Ground-space overlaps and the gap of a 5-state chain with a matrix-product ground state

On an infinite chain with the states |0⟩, |1⟩, |2⟩, |3⟩, |4⟩, Ω has amplitudes ⋯A(s₁)A(s₂)⋯, where
A(0) = [[1,0,−1], [0,0,0], [0,0,1]]
A(1) = [[1,0,1], [0,−1,0], [1,0,1]]
A(2) = [[0,1,0], [1,0,−1], [0,1,0]]
A(3) = [[1,0,−1], [0,1,0], [1,0,0]]
A(4) = [[0,1,0], [0,0,1], [0,−1,0]]
In H = Σhᵢ, each h projects 2 adjacent sites on the kernel of their density matrix in Ω. Bound the bulk gap Δ.

All bounds are rounded outwards (lower ones down, upper ones up). Percentages come from the printed bounds.

The entries of A(s₁)A(s₂) give the 2-site states that occur in Ω:
(1,1): |00⟩ + |10⟩ + 2|11⟩ + 2|13⟩ + |22⟩ + |30⟩ + |42⟩
(1,2): 2|04⟩ + 2|12⟩ − |21⟩ + |23⟩ + 2|34⟩ − |41⟩ + |43⟩
(1,3): −2|00⟩ − |03⟩ + 2|11⟩ − |13⟩ − |22⟩ + |24⟩ − 2|30⟩ − |33⟩ − |42⟩ + |44⟩
(2,1): −|12⟩ + |20⟩ + |32⟩ + |41⟩ + |43⟩
(2,2): |11⟩ − |13⟩ + 2|24⟩ − |31⟩ + |33⟩ + |42⟩ − |44⟩
(2,3): |12⟩ − |14⟩ − 2|20⟩ − |23⟩ − |32⟩ + |34⟩ + |40⟩ + |41⟩
(3,1): |01⟩ + |03⟩ + |10⟩ + 2|11⟩ + 2|13⟩ + |22⟩ + |30⟩ + |31⟩ + |33⟩ − |42⟩
(3,2): |02⟩ − |04⟩ + 2|12⟩ − |21⟩ + |23⟩ + |32⟩ + |34⟩ + |41⟩ − |43⟩
(3,3): |00⟩ + |01⟩ + 2|11⟩ − |13⟩ − |22⟩ + |24⟩ − |30⟩ + |31⟩ − |33⟩ + |42⟩ − |44⟩
They span 9 of 25 dimensions. Products of length 2 span all 3×3 matrices and 3 sites have exactly 9 zero-energy states. So on any longer stretch those differ only by their end indices, and Ω is the infinite chain's only one.

Lower bounds. Let εₘ be the least nonzero level of m consecutive terms with open ends. Terms more than 1 apart commute, so their products are ≥ 0, and ‖h‖ ≤ 1. Squaring the block and adding its translates, as Knabe did, then gives Δ ≥ (mεₘ − 1)/(m − 1), which no length below makes positive. A semidefinite program also looks for a γ for which H² − γH splits into positive m-term pieces and positive distant products, so Δ ≥ γ.
m | largest matrix | εₘ ≥ | unknowns in the program | γ | seconds
2 | 63 | 0.0830 | 72 | fails (≈ −0.44) | 0.08
3 | 313 | 0.1020 | – | not run | 0.1

The transfer map E(X) = ΣA(s)XA(s)ᵀ is [[3,−1,2,−1,3], [2,2,0,0,0], [1,−1,2,−1,2], [2,0,0,2,0], [2,1,2,1,2]] on X₁₁,X₁₃,X₂₂,X₃₁,X₃₃ and [[0,1,0,−2], [1,0,−2,0], [1,0,−1,−2], [0,1,−2,−1]] on X₁₂,X₂₁,X₂₃,X₃₂. From (x − 1)(x − 2)(x − 6)(x² + 2x − 1)(x² − 3)(x² − 2x + 2) = 0 its top eigenvalue is λ = 6, with left eigenvector L = [[24,0,−5], [0,28,0], [−5,0,32]] and right R = [[2,0,1], [0,1,0], [1,0,2]]. The next in modulus is −2.41, so the correlation length is 1.10.

Inner products of n-site ground states are entries of Eⁿ, here block by block:
E²: [[13,−4,16,−4,19], [10,2,4,−2,6], [5,−3,10,−3,11], [10,−2,4,2,6], [16,0,12,0,14]]; [[1,−2,2,2], [−2,1,2,2], [−1,−1,5,2], [−1,−1,2,5]]
E³: [[77,−18,96,−18,109], [46,−4,40,−12,50], [35,−10,52,−10,57], [46,−12,40,−4,50], [88,−14,84,−14,100]]; [[0,3,−2,−8], [3,0,−8,−2], [4,1,−7,−10], [1,4,−10,−7]]
They fix δ = ‖G_XY G_YZ − G_XYZ‖, where G projects on the zero-energy states of adjacent stretches X, Y, Z. Following Fannes, Nachtergaele and Werner, cover the chain by blocks XY of m terms, s = |X| = |Z| sites apart. Each is at least εₘ(1 − G), and those projectors add up to an operator with gap at least 1 − 2δ. Averaging over the s placements gives Δ ≥ (s/m)εₘ(1 − 2δ):
2+1+2 sites: δ ≤ 0.77, no bound
2+2+2 sites: δ ≤ 0.356, Δ ≥ (2/3)·0.1020·0.288 ≥ 0.0195
Nachtergaele's martingale method instead sorts an excitation by the leftmost site Z at which it leaves the ground space. If YZ has n sites and m terms, X is infinite and δ√n < 1, then Δ ≥ εₘ(1 − δ√n)²/m:
∞+2+1 sites: δ ≤ 0.343, δ√3 ≤ 0.595, Δ ≥ 0.0830·0.405²/2 ≥ 0.00680
∞+3+1 sites: δ ≤ 0.119, δ√4 ≤ 0.238, Δ ≥ 0.1020·0.762²/3 ≥ 0.0197

One site has density matrix [[122,81,0,80,0], [81,304,0,53,0], [0,0,102,0,−36], [80,53,0,130,0], [0,0,−36,0,122]]/780. A single mode Σₓe^(ikx)(Oₓ − ⟨O⟩)Ω is orthogonal to Ω, so Δ is at most its energy f/S, where f and S are the Fourier sums over all x of ⟨O₀†HOₓ⟩ and of the connected Cₓ = ⟨O₀†Oₓ⟩. Cₓ and S come from unrounded values. The 9 best distinct bounds from the |s⟩⟨t|, with k the best multiple of π/2 or π/3 for each O:
O | ⟨O⟩ | C₀, C₁, C₂ | f | k | S | Δ ≤
|1⟩⟨1| | 76/195 | 0.238, 0.0900, 0.0396 | 0.175 + 0.0288 cos k | 0 | 0.521 | 0.392
|1⟩⟨2| | 0 | 17/130, −23/1170, 97/14040 | 0.140 + 0.00723 cos k | π | 0.191 | 0.696
|1⟩⟨3| | 53/780 | 0.162, 0.0187, 0.00603 | 0.151 − 0.00202 cos k | 0 | 0.218 | 0.684
|1⟩⟨4| | 0 | 61/390, −7/390, 4/585 | 0.1595 + 0.01618 cos k | π | 0.2158 | 0.665
|3⟩⟨1| | 53/780 | 0.385, 0.0187, 0.00603 | 0.425 − 0.0316 cos k | 0 | 0.441 | 0.893
|3⟩⟨2| | 0 | 17/130, 11/936, 47/28080 | 0.1421 + 0.001407 cos k | 0 | 0.1574 | 0.912
|4⟩⟨0| | 0 | 61/390, 0, 0.0107 | 0.1633 − 0.01061 cos k | 0 | 0.1785 | 0.856
|4⟩⟨1| | 0 | 76/195, −7/390, 4/585 | 0.438 + 0.0745 cos k | π | 0.449 | 0.810
|4⟩⟨4| | 61/390 | 0.132, 0.00972, 0.00267 | 0.1549 − 0.008239 cos k | 0 | 0.1593 | 0.921
Optimizing a plane wave of one tensor that replaces the A's on 1, 2, 3 sites (36, 180, 900 parameters, 6 s) gives Δ ≤ 0.137, 0.124, 0.122 at k = 0.

So 0.0197 ≤ Δ ≤ 0.122, a width of 84% of the upper bound. Overlapping blocks reach 16% of the upper bound, and the martingale method 16%.